Exactly solvable pieces for the SU(6) Heisenberg model on the triakis triangular lattice, J = (1, 1/4)

SU(6) spins, each with six colours, sit on the infinite triakis triangular lattice (the dual of the tiling 3.12²). Its 2D cell has three sites (A, B1, B2), and A(1,0) is A shifted by (1,0) cells. Each cell's nine bonds form two symmetry classes:
class 1, J₁ = 1: A–A(1,0), A–A(0,1), A–A(1,−1) (making a connected net)
class 2, J₂ = 1/4: A–B1, A–B1(1,0), A–B1(0,1), A–B2, A–B2(−1,0), A–B2(0,−1) (making a connected net)
H = Σ J Pᵢⱼ counts each bond once, and Pᵢⱼ swaps two sites' colours. Bound the ground-state energy per site, e.

Decimal bounds are rounded outwards (lower ones down, upper ones up). Gaps and percentages come from the printed numbers.

Let pₖ be the mean of ⟨P⟩ over class k. The classes have 1 and 2 bonds per site, so e = p₁ + (1/2)p₂. An operator inequality on a small piece, averaged over its symmetry copies, constrains p₁ and p₂ in any state. Minimizing e under such constraints gives a lower bound. A piece's sites are numbered as listed. The sum C of all swaps within a set equals Σ (column − row) over the boxes of its Young diagram, which has at most six rows, and subsets' diagrams combine by the Littlewood–Richardson rule. Diagrams are given by row lengths, in the order of the C terms.

Single bonds allow −1 ≤ p₁, p₂ ≤ 1, so e ≥ −3/2, with the optimum p = (−1, −1).

Stars.
(a) On the six-arm star {A, A(1,0), A(−1,0), A(0,1), A(0,−1), A(1,−1), A(−1,1)}, P₁₂+P₁₃+P₁₄+P₁₅+P₁₆+P₁₇ = C(1…7) − C(2…7) has minimum −5, at [2,1⁵] [2,1⁴] (C = −14, −9), and next −4, for example at [2,2,1³] [2,2,1,1] (C = −9, −5). Its six bonds of class 1 give 6p₁ ≥ −5, which the last optimum's −6 violates.
(b) On the twelve-arm star {A, B1, B2, A(1,0), A(−1,0), A(0,1), A(0,−1), B1(1,0), B1(0,1), B2(−1,0), B2(0,−1), A(1,−1), A(−1,1)}, P₁₂+P₁₃+P₁₄+P₁₅+P₁₆+P₁₇+P₁₈+P₁₉+P₁,₁₀+P₁,₁₁+P₁,₁₂+P₁,₁₃ = C(1…13) − C(2…13) has minimum −5, at [3,3,2³,1] [3,3,2³] (C = −17, −12), [3³,2,1,1] [3³,2,1] (C = −14, −9), [4,2⁴,1] [4,2⁴] (C = −15, −10) and others, and next −4. Its six class-1 and six class-2 bonds give 6p₁ + 6p₂ ≥ −5, which the last optimum's −12 violates.
By (a) and (b), e = (1/12)(6p₁) + (1/12)(6p₁ + 6p₂) ≥ −5/12 − 5/12 = −5/6, now at p = (−5/6, 0).

Simplices gain nothing, as p = (−5/6, 0) still satisfies all 3 inequalities kept for these pieces, which aren't listed here.

Complete multipartite pieces gain nothing, as p = (−5/6, 0) still satisfies all 5 inequalities kept for these pieces, which aren't listed here.

Pieces with weighted inner bonds gain nothing, as p = (−5/6, 0) still satisfies all 58 inequalities kept for these pieces, which aren't listed here.

Trial states give upper bounds.
A group of n sites, antisymmetrized in n colours, has P = −1 inside. Between groups of n and m sites with s colours in common, ⟨P⟩ = s/(nm).
Colour {A, B2, A(1,0), A(0,1), B1(0,1), A(−1,1)} with 1,2,3,4,5,6, {B1} with 1, {B2(0,1)} with 1, {B1(1,0)} with 1, {B2(1,0)} with 1, {B1(1,1)} with 1 and {B2(1,1)} with 1, and repeat by (2,0) and (0,2). Then p₁ = (5 × (−1) + 7 × 1/6)/12 = −23/72 and p₂ = (6 × (−1) + 18 × 1/6)/24 = −1/8, so e ≤ −55/144 < −0.3819.
Random colours have e = 1/4, and the trial state gains 91/144 on that.

Each row keeps the pieces above it, except in the last column. Gaps run from the exact fractions above to the −55/144 of the trial state, relative to that gain.
pieces added | inequalities kept for these pieces (the strongest for each left side) | e ≥ | gap | e ≥ from these and single bonds
single bonds | 4 | −1.5000 | 177% | −1.5000
stars | 7 | −0.8334 | 71% | −0.8334
simplices | 3 | −0.8334 | 71% | −1.5000
complete multipartite pieces | 5 | −0.8334 | 71% | −1.5000
pieces with weighted inner bonds | 58 | −0.8334 | 71% | −1.5000
Of the inequalities kept in all rows together, 71 aren't printed above, as no bound in the table needs them.

So −0.8334 ≤ e ≤ −0.3819. The trial state leaves slack 37/12 in (a) and 7/3 in (b). Multiplied by 1/12 and 1/12, that is 57% and 43% of the gap of 65/144. With e ≤ −55/144, the inequalities above force −0.834 ≤ p₁ ≤ 0.070; −0.903 ≤ p₂ ≤ 0.903.

Varying J₂ alone also uses:
  −3p₁ + 9p₂ ≥ −6, from weights 3 (1–2, 1–3, 1–4) and −1 (2–3, 2–4, 3–4) on the tetrahedron {B1, A, A(−1,0), A(0,−1)}
The bound is then a broken line:
J₂ | optimal p | e ≥
0 to 1/2 | (−5/6, 0) | −5/6
1/2 to 2 | (−1/8, −17/24) | −1/8 − (17/12)J₂